The ground-state spin of spins 1/2 and 1 on a cuboctahedron

Sites 1, 3, 5, 6, 8, 9, 10, 12 have spin s = 1/2; sites 2, 4, 7, 11 have spin s = 1. H = Σ J Sᵢ·Sⱼ over 24 bonds:
J = 3 on 1–3, 1–6, 3–5, 5–6, 8–9, 8–12, 9–10, 10–12
J = 2 on 1–2, 1–7, 2–3, 2–8, 2–9, 3–4, 4–5, 4–9, 4–10, 5–11, 6–7, 6–11, 7–8, 7–12, 10–11, 11–12
Without diagonalizing, which total spin from 0 to 8 has the least energy E(S)? M is the total Sᶻ.

Bounds are rounded outwards (lower ones down, upper ones up). Differences and the percentage come from the printed bounds.

Lieb–Mattis fails on the loop 1–2–3–1, with its 3 antiferromagnetic bonds. A best collinear state turns 2, 4, 7, 11 down and frustrates 1–3, 1–6, 3–5, 5–6, 8–9, 8–12, 9–10, 10–12, for an energy −22 + 2×6 = −10 and |M| = 0. A matrix-product state certifies E(0) ≤ −18.98. Any sector with a lower bound above that is out.

Split H − 4M into solvable pieces and their symmetry images, whose minima add up to a lower bound. S(A) sums the spins on the sites A, and a ⊗ b → c gives the sizes of two spins and of their sum. M′ is a piece's own M:
  S(1,2,3)² − 2M′ is least at spin 0: 0 − 2×0 = 0 [8 images]
  S(1,5)·S(3,6) is least at 1 ⊗ 1 → 0: −2; likewise S(8,10)·S(9,12)
Bonds in several pieces get their full J: 2 + 1 = 3 on 1–3 (and bonds equivalent by symmetry). The pieces' fields total 2×2 = 4 on every site. Subtract the squares' s(s+1) terms, 28. The sum is −2×2 − 28 = −32, so at M = S, E(S) ≥ −32 + 4S. That reaches −18.98 at S ≈ 3.26, and excludes S ≥ 4.

A moment bound minimizes ⟨H⟩ requiring only ⟨O†O⟩ ≥ 0 for spin polynomials O of a given degree (at degree 3, scalars and vectors on connected sites), and that S² acts as S(S+1) in the moments used. Optimality adds two facts about a sector's lowest state: ⟨[H, Sᵢ·Sⱼ×Sₖ]⟩ = 0, and ⟨[O, [H, O]]⟩ ≥ 0 for O = Σ c Sᵢ·Sⱼ. Certified bounds on E(S) (costs are for S = 0), with a dash where one wasn't run:
S | multiplets | degree 1 (9 moments, <0.1 s) ≥ | degree 2 (151, 0.1 s) ≥ | + optimality (151, 0.2 s) ≥ | + degree 3 (884, 1 s) ≥ | trial ≤
0 | 352 | −28.667 | −19.844 | −19.615 | −19.077 | −18.980
1 | 878 | −28.667 | −19.804 | −19.450 | −18.746 | −18.127
2 | 1006 | −28.429 | −18.729 | – | – | –
3 | 791 | −26.798 | −16.563 | – | – | –
The spins not listed are already excluded.

Degree 1 removes none; degree 2 removes S = 2 and 3; optimality removes none; degree 3 removes S = 1. E(0) is enclosed to 0.097 (0.51% of 18.98). So the ground state has S = 0, as the collinear state suggests. The lowest level of another spin lies between −18.746 + 18.98 = 0.234 and −18.127 + 19.077 = 0.95 higher.

Uncertified, symmetrized ⟨Sᵢ·Sⱼ⟩ at S = 0 in the last relaxation (trial state in brackets), for one bond of each symmetry class: −0.61 (−0.62) on 1–2, 0.01 (0.04) on 1–3.